H in a harmonic well, m = 1, odd in z: from a local energy fitted at a few configurations to a proof

An electron moves at distance r from a charge 1 fixed at the origin, and at distance ρ from the z axis. A harmonic trap centred on the origin has frequency 0.5 along z and 0 across. E is the lowest level with angular momentum 1 about the z axis that is odd in z. In atomic units
  H = −∇²/2 + V, with V = z²/8 − 1/r.
A large variational calculation gives E ≈ 0.598940 (computed), and the continuum for this symmetry starts at 0.75. The task is to prove a lower bound without a basis set.

The configurations are 0 ≤ ρ ≤ r, and V = −1/r + r²/8 − ρ²/8. The lowest state is unique and has no nodes beyond those that its symmetry forces, so it is χ times a function of r and ρ, where χ = (x + iy)z. As ∇²χ = 0, ∇²(χf) = χΔf, where Δf = ∇²f + 2∇χ·∇f/χ. Then
  |∇r|² = 1, |∇ρ|² = 1, ∇r·∇ρ = ρ/r, Δr = 6/r, Δρ = 3/ρ.

The local energy of φ = χ exp(−S) is
  W = Hφ/φ = V + ΔS/2 − |∇S|²/2.
For any state ψ of this form, integration by parts gives ⟨ψ|H − W|ψ⟩ = ∫|∇ψ − ψ∇φ/φ|²/2 ≥ 0, so E ≥ inf W (Barta's inequality). Here S must be finite inside the region. It may have cusps, but no kink across a surface, which would add a delta function to W. It is easy to choose the coefficients that maximize the lowest W on a sample of configurations, but that proves nothing, since the optimum tends to push W down wherever it is not sampled. So minimize W numerically to find a counterexample, a simple configuration where W is lower, add it to the sample, and optimize again. The coefficients are rounded one at a time, optimizing the rest again. Rounding can lower W a little. The final bound is a round number just below inf W, and its gap to E comes from the printed numbers. Where W can diverge, the constraint is that its leading coefficient is not negative. Limits are for ε → 0⁺.

Take S = αr + β(r² − ρ²) + γρ²/(20 + ρ²) + δ(r² − ρ²)/(30 + r²), for which
  ∂S/∂r = α + 2βr + 2δr/(30 + r²) − 2δr(r² − ρ²)/(30 + r²)²,
  ∂S/∂ρ = −2βρ + 2γρ/(20 + ρ²) − 2γρ³/(20 + ρ²)² − 2δρ/(30 + r²),
  ΔS = 6α/r + 6β + 8γ/(20 + ρ²) − 16γρ²/(20 + ρ²)² + 8γρ⁴/(20 + ρ²)³ + 6δ/(30 + r²) − 14δ(r² − ρ²)/(30 + r²)² − 8δr²/(30 + r²)² + 8δρ²/(30 + r²)² + 8δr²(r² − ρ²)/(30 + r²)³.
The last three terms of S were picked by scanning about 45 simple ones, with constants sized from the variational wave function. That scan already optimized S over all configurations, and proved E ≥ 0.5818 with
  S = 0.356r + 0.234(r² − ρ²) + 0.6ρ²/(20 + ρ²) − (r² − ρ²)/(30 + r²).
Here the coefficients are found again from a sample, and the known optimum's gap to E sets how finely to round, and when to stop.

Begin with a sample of typical configurations, drawn at random from the variational wave function and moved to the nearest points of a coarse grid:
  r = 3.5, ρ = 3 (at 59° to the axis): W ≈ 0.1205 + 0.8571α + 3β + 0.0656γ + 0.05309δ − (0.7071α + 1.313β + 0.08648γ + 0.02207δ)² − (2.185β − 0.05197γ + 0.05172δ)²
  r = 5, ρ = 3 (at 37° to the axis): W ≈ 1.8 + 0.6α + 3β + 0.065603γ + 0.0059805δ − (0.70711α + 4.5255β + 0.060537γ + 0.044881δ)² − (3.3941β − 0.080716γ + 0.061711δ)²
  r = 6, ρ = 3 (at 30° to the axis): W ≈ 3.2083 + 0.5α + 3β + 0.065603γ − 0.0092036δ − (0.70711α + 6.364β + 0.050448γ + 0.043829δ)² − (3.6742β − 0.087378γ + 0.05567δ)²
  r = 4, ρ = 3 (at 49° to the axis): W ≈ 0.625 + 0.75α + 3β + 0.0656γ + 0.03343δ − (0.7071α + 2.475β + 0.07567γ + 0.03509δ)² − (2.806β − 0.06674γ + 0.06101δ)²
  r = 3.2, ρ = 3 (at 70° to the axis): W ≈ −0.1575 + 0.9375α + 3β + 0.0656γ + 0.06691δ − (0.7071α + 0.548β + 0.09459γ + 0.01015δ)² − (1.476β − 0.03511γ + 0.03669δ)²
  r = 1.5, ρ = 0.5 (at 19° to the axis): W ≈ −0.41667 + 2α + 3β + 0.19268γ + 0.072407δ − (0.70711α + 1.8856β + 0.011496γ + 0.05439δ)² − (0.66667β − 0.032515γ + 0.020672δ)²
The last was added because the fit to the others overshot the computed E by too much.

Round 1. The best coefficients for the sample are about δ = −5.5, γ = −5, β = 0.181 and α = 1.492, and the lowest W in it is then 0.6388. That is above the computed E, so W must be lower somewhere else.
A counterexample is r = 1/ε, ρ = 1/ε (far away, perpendicular to the axis), where
  W → 3β − α²/2.
With these coefficients that is −0.57. Add it to the sample.

Round 2. The best coefficients for the sample are about δ = −1.46, γ = 0.32, β = 0.231 and α = 0.446, and the lowest W in it is then 0.5914.
A counterexample is r = 6, ρ = 0 (along the axis), where
  W ≈ 4.333 + 0.5α + 3β + 0.2γ − 0.02742δ − (0.7071α + 8.485β + 0.05844δ)².
With these coefficients that is 0.5566. Add it to the sample.

Round 3. The best coefficients for the sample are about δ = −1.45, γ = 0.52, β = 0.231 and α = 0.447, and the lowest W in it is then 0.5912.
A counterexample is r = 5, ρ = 5 (perpendicular to the axis), where
  W ≈ −0.2 + 0.6α + 3β + 0.01756γ + 0.05455δ − (0.7071α + 0.06984γ)².
With these coefficients that is 0.5671. Add it to the sample.

Round 4. The best coefficients for the sample are about δ = −1.1, γ = 0.15, β = 0.2288 and α = 0.411, and the lowest W in it is then 0.5846.
A counterexample is r = 2, ρ = 0 (along the axis), where
  W ≈ 1.5α + 3β + 0.2γ + 0.051801δ − (0.70711α + 2.8284β + 0.073402δ)².
With these coefficients that is 0.5414. Add it to the sample.

Round 5. The best coefficients for the sample are about δ = −1.1, γ = 0.46, β = 0.233 and α = 0.38, and the lowest W in it is then 0.5846.
A counterexample is r = 6, ρ = 2 (at 19° to the axis), where
  W ≈ 3.833 + 0.5α + 3β + 0.1157γ − 0.01933δ − (0.7071α + 7.542β + 0.03274γ + 0.05195δ)² − (2.667β − 0.09259γ + 0.0404δ)².
With these coefficients that is 0.5750. Add it to the sample.

Round 6. The best coefficients for the sample are about δ = −1.06, γ = 0.47, β = 0.2326 and α = 0.376, and the lowest W in it is then 0.5846.
A counterexample is r = 4, ρ = 2 (at 30° to the axis), where
  W ≈ 1.25 + 0.75α + 3β + 0.11574γ + 0.010726δ − (0.70711α + 4.2426β + 0.049105γ + 0.060151δ)² − (2.4495β − 0.085052γ + 0.05325δ)².
With these coefficients that is 0.5798. Add it to the sample.

Round 7. The best coefficients for the sample are about δ = −1.07, γ = 0.51, β = 0.234 and α = 0.36, and the lowest W in it is then 0.5842.
A counterexample is r = 4, ρ = 4 (perpendicular to the axis), where
  W = −α²/2 − 10αγ/81 − 50γ²/6561 + 3α/4 + 3β + 25γ/729 + 3δ/46 − 1/4.
With these coefficients that is 0.5803. Add it to the sample.

Round 8. The best coefficients for the sample are about δ = −0.87, γ = 0.52, β = 0.229 and α = 0.376, and the lowest W in it is then 0.5829.
A counterexample is r = 3.4, ρ = 2 (at 36° to the axis), where
  W ≈ 0.65088 + 0.88235α + 3β + 0.11574γ + 0.028908δ − (0.70711α + 3.1445β + 0.05777γ + 0.054617δ)² − (2.2873β − 0.079421γ + 0.055037δ)².
With these coefficients that is 0.5778. Add it to the sample.

Round 9. The best coefficients for the sample are about δ = −0.98, γ = 0.59, β = 0.232 and α = 0.373, and the lowest W in it is then 0.5827.
A counterexample is r = 3.8, ρ = 2.4 (at 39° to the axis), where
  W ≈ 0.82184 + 0.78947α + 3β + 0.093601γ + 0.024873δ − (0.70711α + 3.2304β + 0.064609γ + 0.049071δ)² − (2.6315β − 0.079312γ + 0.059215δ)².
With these coefficients that is 0.5810. Add it to the sample.

Round 10. The best coefficients for the sample are about δ = −0.86, γ = 0.66, β = 0.23 and α = 0.37, and the lowest W in it is then 0.5820.
No configuration is much lower now. With S = 0.37r + 0.23(r² − ρ²) + 0.66ρ²/(20 + ρ²) − 0.86(r² − ρ²)/(30 + r²), the inequality W ≥ 0.581, with its denominators cleared, was verified rigorously for all configurations by Bernstein subdivision. That proves E ≥ 0.581, which leaves a gap of 0.018 to the computed E. This bound is worse than the 0.5818 that the scan had already proved. Without rounding, the lowest W in the sample could reach 0.5822 (computed). So no coefficients can give more than about that, and the rest of the gap needs more terms.